Lower bounds from smaller clusters, for a negative biexciton with hole mass 1 and electron masses 5, 5 and 2

Five point charges move in continuous three-dimensional space, with H = Σ pᵢ²/2mᵢ + Σᵢ<ⱼ qᵢqⱼ/rᵢⱼ and ħ = 1. Particles 1 to 5 have charges −1, −1, −1, +1, +1 and masses 5, 5, 2, 1, 1. E is the bottom of the spectrum, at zero total momentum, with identical particles symmetric in space. Labels such as 14 name groups of particles. Bound E by splitting H.

Bounds are rounded outwards (lower ones down, upper ones up). Gaps, and percentages of them, come from the printed numbers.

If H is split into pieces, E is at least the sum of their ground energies. An attraction −g/r with kinetic energy νk²/2, where the momentum k is conjugate to the separation, has the ground energy −g²/(2ν). An isolated pair has ν = 1/mᵢ + 1/mⱼ:
attracting pairs | g | ν | energy alone
14, 15, 24, 25 | 1 | 1.2 | −5/12
34, 35 | 1 | 1.5 | −1/3

Drop the repulsions (12, 13, 23, 45) and divide each particle's kinetic energy equally among its attractions. Rounded down, the pairs get ν₁₄ = ν₁₅ = ν₂₄ = ν₂₅ = 13/30; ν₃₄ = ν₃₅ = 7/12, so E ≥ −½[4 × 1/(13/30) + 2 × 1/(7/12)] ≥ −6.3297. Better, particle 1 gives 0.5 to 14 and 0.5 to 15; 2 gives 0.5 to 24 and 0.5 to 25; 3 gives 0.5 to 34 and 0.5 to 35; 4 gives 0.38 to 14, 0.38 to 24 and 0.24 to 34; 5 gives 0.38 to 15, 0.38 to 25 and 0.24 to 35. Then ν₁₄ = ν₁₅ = ν₂₄ = ν₂₅ = 0.48; ν₃₄ = ν₃₅ = 0.49, and E ≥ −½[4 × 1/0.48 + 2 × 1/0.49] ≥ −6.2075.

At zero total momentum p₁ can be eliminated, and any combination Σcₙpₙ with cⱼ − cᵢ = 1 (and c₁ = 0) is conjugate to the separation of i and j. A semidefinite program picks
k₁₄ = 0.378p₂ + 0.396p₃ + p₄ + 0.265p₅, ν₁₄ = 0.697
k₁₅ = 0.378p₂ + 0.396p₃ + 0.265p₄ + p₅, ν₁₅ = 0.697
k₂₄ = −0.378p₂ + 0.018p₃ + 0.622p₄ − 0.113p₅, ν₂₄ = 0.697
k₂₅ = −0.378p₂ + 0.018p₃ − 0.113p₄ + 0.622p₅, ν₂₅ = 0.697
k₃₄ = −0.546p₃ + 0.454p₄ − 0.098p₅, ν₃₄ = 0.804
k₃₅ = −0.546p₃ − 0.098p₄ + 0.454p₅, ν₃₅ = 0.804
To three decimals, Σνk² is 0.398p₂² + 0.698p₃² + 1.198p₄² + 1.198p₅² + 0.398p₂·p₃ + 0.398p₂·p₄ + 0.398p₂·p₅ + 0.399p₃·p₄ + 0.399p₃·p₅ + 0.4p₄·p₅, and twice the kinetic energy is 0.4p₂² + 0.7p₃² + 1.2p₄² + 1.2p₅² + 0.4p₂·p₃ + 0.4p₂·p₄ + 0.4p₂·p₅ + 0.4p₃·p₄ + 0.4p₃·p₅ + 0.4p₄·p₅. Unrounded, the latter minus the former is positive semidefinite. So E ≥ −½[4 × 1/0.697 + 2 × 1/0.804] ≥ −4.1133.

A triple can also keep part of a repulsion. Each takes a positive part of the kinetic form, which fixes its three ν (rounded here, with their shares of the isolated values; the rest of each is spent in triples that lack that pair). Its energy is at least inf (hφ)/φ for its Hamiltonian h and any φ > 0 (Barta). Here log φ is a polynomial of 255 terms in compactified distances, and Bernstein expansions verify the infimum. With optimized shares:
145 (and likewise 245): potential −0.25/r₁₄ − 0.25/r₁₅ + 0.345/r₄₅, with ν₁₄ = 0.2343 (20%), ν₁₅ = 0.2343 (20%), ν₄₅ < 0.0001. Its pair 14 alone would have −0.1334, and the triple is above −0.13358.
345: potential −0.18/r₃₄ − 0.18/r₃₅ + 0.31/r₄₅, with ν₃₄ = 0.2337 (16%), ν₃₅ = 0.2337 (16%), ν₄₅ < 0.0001. Its pair 34 alone would have −0.06932, and the triple is above −0.06942.
124 (and likewise 125): potential −0.41/r₁₄ − 0.41/r₂₄ + 0.5/r₁₂, with ν₁₄ = 0.4253 (35%), ν₂₄ = 0.4253 (35%), ν₁₂ = 0.0011 (0.28%). Its pair 14 alone would have −0.1976, and the triple is above −0.19891.
134 (and likewise 135, 234, 235): potential −0.34/r₁₄ − 0.41/r₃₄ + 0.5/r₁₃, with ν₁₄ = 0.3409 (28%), ν₃₄ = 0.4957 (33%), ν₁₃ = 0.0144 (2.1%). Its pair 14 alone would have −0.1696, and the triple is above −0.16988.
So E ≥ −2 × 0.13358 − 0.06942 − 2 × 0.19891 − 4 × 0.16988 ≥ −1.4140.

From above, 300 correlated Gaussians give E ≤ −0.8992, in ball arithmetic. Relative to that energy:
pieces | E ≥ | gap | seconds
pairs, equal shares | −6.3297 | 604% | –
pairs, tuned shares | −6.2075 | 590% | –
pairs, mixed momenta | −4.1133 | 357% | 0.01
triples | −1.4140 | 57% | 63
Thus −1.4140 ≤ E ≤ −0.8992, from the row for triples. Triples close 84% of the gap that pairs leave.

The rest is uncertified. The triples' own trial energies add up to −1.4097, so up to about 0.84% of their gap comes from bounding them, and the rest from the splitting. With the repulsions dropped, the best triples would give about −3.95. In the Gaussian state the repulsion is 0.398 (12), 0.540 (13, 23) and 0.388 (45), or 41% of the pairs' gap of 3.2141. Each triple's mean in that state exceeds its bound. The last column is the loss, relative to |E|, of the best splitting without that triple and its copies.
triple | mean | excess, over all copies | loss without it
145 (×2) | −0.07989 | 0.10738 | 20%
345 | 0.01820 | 0.08762 | 4.6%
124 (×2) | −0.15525 | 0.08732 | 43%
134 (×4) | −0.11179 | 0.23236 | 84%

The relaxations' optimal ⟨1/r⟩, beside the Gaussian state's:
pairs | coupling | pairs' optimum | triples' optimum | Gaussians
12 | +1 | dropped | 0.085 | 0.398
13, 23 | +1 | dropped | under 0.003 | 0.270
14, 15, 24, 25 | −1 | 1.43 | 0.53 | 0.603
34, 35 | −1 | 1.24 | 0.38 | 0.357
45 | +1 | dropped | under 0.003 | 0.388